Free energy of the spin-½ XXZ model on the edge-decorated cubic lattice with two types of bond at T = 16

The infinite edge-decorated cubic lattice has sites A, B, C and D in each cell (x,y,z). With a bare letter meaning cell 0, the bonds of type 1 are the translates of A–C, A–C(0,0,−1), B–C, B–C(−1,0,0) and C–D; those of type 2 are the translates of C–D(0,−1,0). Each site has Pauli matrices X, Y, Z, and H is the sum of −XᵢXⱼ − YᵢYⱼ − 4 ZᵢZⱼ over bonds of type 1 and −2 XᵢXⱼ − 2 YᵢYⱼ − 8 ZᵢZⱼ over bonds of type 2. Bound f = −T ln tr e^(−H/T) per site.

Bounds are rounded outwards (lower ones down, upper ones up). Gaps and their scale Δ come from the printed numbers, and Δ is rounded up.

Cover the lattice with copies of a tile of N sites. The product of their Gibbs states gives Nf ≤ −T ln tr e^(−H_tile/T) + ⟨cut bonds⟩ (Gibbs–Bogoliubov). For a lower bound, put bonds related by H's symmetries in one class, and divide each coupling in the tile by the share of its class that the tiles keep. H is then the mean of that tiling's symmetric images, and as f is concave in H, Nf is at least the scaled tile's free energy.

The tile 1 = D(0,−1,0), 2 = A, 3 = B, 4 = C has these levels, with Sᶻ = ΣZᵢ/2.
Sᶻ = 0: on ↑↑↓↓, ↑↓↑↓, ↑↓↓↑, ↓↑↑↓, ↓↑↓↑, ↓↓↑↑, [8, 0, −2, 0, −4, 0; 0, 8, −2, 0, 0, −4; −2, −2, 0, 0, 0, 0; 0, 0, 0, 0, −2, −2; −4, 0, 0, −2, 8, 0; 0, −4, 0, −2, 0, 8] gives 2 − 2√3, 6 − 2√11, 4, 2 + 2√3, 12, 6 + 2√11
Sᶻ = ±1: on ↑↑↑↓, ↑↑↓↑, ↑↓↑↑, ↓↑↑↑, [16, −2, −2, −4; −2, −8, 0, 0; −2, 0, −8, 0; −4, 0, 0, 0] gives −8.356, −8, −0.888, 17.245
Sᶻ = ±2: −16
With them unrounded, the trace is 2e^(1) + 2e^(0.52) + 2e^(1/2) + e^(0.09) + 2e^(0.06) + … ≈ 19.4527, and the cut bonds average zero, so f ≤ −11.8719. It lacks a class of bond, and so gives no lower bound.

These are the bounds from the tiles found to keep the most squared coupling, with times that leave out that search.
N | bonds kept | f ≥ | f ≤ | time
4 | 3 of 6 | – | −11.8719 | 0.01 s
8 | 7 of 12 | −12.8670 | −11.9378 | 0.04 s
12 | 11 of 18 | −12.8096 | −11.9597 | 2 s

Now order the sites by z, then y, then x, then letter. Give each a shield, a few earlier sites, and let h be its bonds to earlier sites. By strong subadditivity, f is at least the mean over sites of ⟨h⟩ − T[S(site and shield) − S(shield)]. Each term alone is at least −T ln λmax(R), where R is e^(−h/T) traced over the site.
A has the earlier neighbour C(0,0,−1), and R = 2.069. Its shield then grows by D(0,−1,0), C(−1,0,0), D(1,−1,0), C(0,1,−1).
B has the earlier neighbour C(−1,0,0), and R = 2.069. Its shield then grows by D(0,−1,0), A, D(1,−1,0), C(0,1,−1).
C has the earlier neighbours B, A, D(0,−1,0), and R has eigenvalues 2.032 (×2), 2.274 (×2), 2.307 (×2), 3.113 (×2). Its shield then grows by D(1,−1,0), C(0,1,−1).
D has the earlier neighbour C, and R = 2.069. Its shield then grows by C(0,1,−1), D(−1,0,0), C(0,2,−1), C(1,1,−1).
So −4 ln(2.069 × 2.069 × 3.113 × 2.069) gives f ≥ −13.27. The Markov entropy decomposition instead minimizes that mean over density matrices that agree wherever their images under H's symmetries overlap, with shields grown to k sites. Its gap to the best tiling's f ≤ −11.9597 is given relative to Δ = 1.20, the most that the best lower bound lets f lie below −T ln 2.
k | unknown averages | f ≥ | gap/Δ | time
1 | 18 | −12.7173 | 63% | 0.2 s
2 | 22 | −12.4401 | 40% | 0.2 s
3 | 65 | −12.3304 | 31% | 0.2 s
4 | 233 | −12.3141 | 30% | 0.5 s
5 | 952 | −12.2890 | 27% | 5 s

These are some uncertified averages in the density matrices that attain those bounds, with a dash where none of them holds the sites.
average | k = 1 | k = 2 | k = 5
⟨XX⟩ on A, C | 0.037 | 0.033 | 0.041
⟨ZZ⟩ on A, C | 0.437 | 0.328 | 0.254
⟨XX⟩ on C, D | 0.047 | 0.020 | 0.041
⟨ZZ⟩ on C, D | 0.241 | 0.286 | 0.249
⟨XX⟩ on C, D(0,−1,0) | 0.041 | 0.065 | 0.064
⟨ZZ⟩ on C, D(0,−1,0) | 0.486 | 0.451 | 0.453
⟨ZZ⟩ on A, D(0,−1,0) | 0.877 | 0.157 | 0.123
⟨ZZ⟩ on C(0,0,−1), D(0,−1,0) | – | 0.282 | 0.074
⟨ZZ⟩ on B, A | 0.852 | 0.941 | 0.103

With translations as the only lattice symmetry, k = 4 gives −12.3192. For comparison, the high-temperature series −T ln 2 − (81/4)T⁻¹ + 13T⁻² + (1695/8)T⁻³ is no bound. It is set beside the bounds on f here.
T | k = 4 ≥ | tiles ≤ | series
64 | −44.675 | −44.592 | −44.674
32 | −22.799 | −22.635 | −22.794
16 | −12.315 | −11.959 | −12.253
8 | −8.017 | −7.105 | −7.459
4 | −7.057 | −5.271 | −3.712